Ranking five arrangements of BHe₂⁷⁺ at R = 0.5 bohr

Two electrons (three for doublets and quartets) move in the continuum around fixed charges Z = 5, 2 and 2. In atomic units Ĥ is the sum of h = −∇²/2 − ΣZ/r for each electron and the Coulomb energies among the electrons and among the centres. With R = 0.5, the shapes are:
(a) He(1), B and He(2) lie on a line in that order, with spacing R (D∞h)
(b) B, He(1) and He(2) lie on a line in that order, with spacing R (C∞v)
(c) He(1) and He(2) are each a distance R from B, at an angle of 90° (C2v, in the yz plane)
(d) He(1) and He(2) are each a distance R from B, at an angle of 120° (C2v, in the yz plane)
(e) B, He(1) and He(2) form an equilateral triangle of side R (C2v, in the yz plane)
How are their lowest singlets, triplets, doublets and quartets ordered?

Bounds are rounded outwards (lower ones down, upper ones up). Widths come from the printed bounds.

Each shape's own Coulomb energy, and certified bounds on its lowest one-electron levels, are:

shape | centres' energy | lower bounds on the levels of h
(a) | 2·10/0.5 + 4/1 = 44 | 1σg −20.462, 1σu −10.543, 1πu −8.009
(b) | 4/0.5 + 10/0.5 + 10/1 = 38 | 1σ −18.783, 2σ −11.190, 1π −7.522
(c) | 2·10/0.5 + 4/0.7071 ≈ 45.657 | 1a₁ −20.676, 2a₁ −10.018, 1b₂ −9.919
(d) | 2·10/0.5 + 4/0.866 ≈ 44.619 | 1a₁ −20.550, 1b₂ −10.287, 2a₁ −9.184
(e) | 4/0.5 + 2·10/0.5 = 48 | 1a₁ −20.868, 2a₁ −11.075, 1b₂ −9.354

The electrons' repulsion is positive, so filling those levels gives a lower bound, called bare. Bazley's bound restores part of the repulsion, by the Cauchy–Schwarz inequality 1/r₁₂ ≥ (Q r₁₂ Q)⁻¹ on a set Q of orbital pairs. Correlated Gaussians give the upper bound. If that lies below Bazley's bound ρ on the next level of the same symmetry (or a later one, if several are treated together), their residual, weighted by the inverse kinetic energy, gives a third lower bound (Temple and Lehmann). The lowest singlet has no node and so is totally symmetric, while for other spins the lower bounds are taken over every symmetry and Gaussians are tried in the likeliest. The leading configurations' weights are uncertified. Energies below include the centres' own, unrounded. Each enclosure's width is divided by the difference between the table's highest and lowest upper bounds, and braces group overlapping enclosures.

singlet | lowest found | bare | Bazley | best enclosure | width
(a) | ¹Σg⁺ (1σg)² 99% | 3.076 | 5.928 | [6.1346828, 6.1347139] | 0.00053%
(b) | ¹Σ⁺ (1σ)² 98% | 0.434 | 3.087 | [3.3433785, 3.3434119] | 0.00057%
(c) | ¹A₁ (1a₁)² 99% | 4.304 | 7.113 | [7.3414348, 7.3414527] | 0.00030%
(d) | ¹A₁ (1a₁)² 99% | 3.518 | 6.367 | [6.56539658, 6.56540580] | 0.00016%
(e) | ¹A₁ (1a₁)² 99% | 6.264 | 9.043 | [9.2517266, 9.2517466] | 0.00034%

So (b) < (a) < (d) < (c) < (e), with (b) the lowest of these by at least 2.7912709. Of 10 comparisons with the upper bounds, the bare bounds settle 4, Bazley's 10 and the best 10. Without the centres' energy the order is (e) < (c) < (d) < (a) < (b).

triplet | lowest found | bare | Bazley | best enclosure | width
(a) | ³Σu⁺ 1σg 1σu over 99% | 12.995 | 14.516 | [14.5331383, 14.5331738] | 0.00043%
(b) | ³Σ⁺ 1σ 2σ over 99% | 8.027 | 9.346 | [9.379050, 9.379236] | 0.0023%
(c) | ³A₁ 1a₁ 2a₁ over 99% | 14.962 | 16.460 | [16.492312, 16.492705] | 0.0048%
(d) | ³B₂ 1a₁ 1b₂ over 99% | 13.781 | 15.298 | [15.3194185, 15.3194934] | 0.00091%
(e) | ³A₁ 1a₁ 2a₁ over 99% | 16.057 | 17.612 | [17.640321, 17.640496] | 0.0021%

So (b) < (a) < (d) < (c) < (e), with (b) the lowest of these by at least 5.1539023. Of 10 comparisons with the upper bounds, the bare bounds settle 7, Bazley's 10 and the best 10. Without the centres' energy the order is (e) < (a) < (d) < (c) < (b).

doublet | lowest found | bare | Bazley | best enclosure | width
(a) | ²Σu⁺ | −7.467 | −1.472 | [−1.21466, −1.21006] | 0.070%
(b) | ²Σ⁺ | −10.756 | −5.329 | [−4.9820, −4.9647] | 0.26%
(e) | ²A₁ | −4.811 | 1.277 | [1.485, 1.586] | 1.5%

No doublet was sought for (c) or (d). For the others (b) < (a) < (e), with (b) the lowest of these by at least 3.75004. Of 3 comparisons with the upper bounds, the bare bounds settle 1, Bazley's 3 and the best 3. Without the centres' energy the order is (e) < (a) < (b).

quartet | lowest found | bare | Bazley | best enclosure | width
(a) | ⁴Σu⁺ | 4.986 | 8.813 | [8.84378, 8.85004] | 0.092%
(b) | ⁴Π | 0.505 | 4.152 | [4.152, 4.236] | 1.2%
(e) | ⁴B₂ | 6.703 | 10.981 | [10.981, 11.055] | 1.1%

No quartet was sought for (c) or (d). For the others (b) < (a) < (e), with (b) the lowest of these by at least 4.60778. Of 3 comparisons with the upper bounds, the bare bounds settle 2, Bazley's 3 and the best 3. Without the centres' energy the order is (e) < (a) < (b).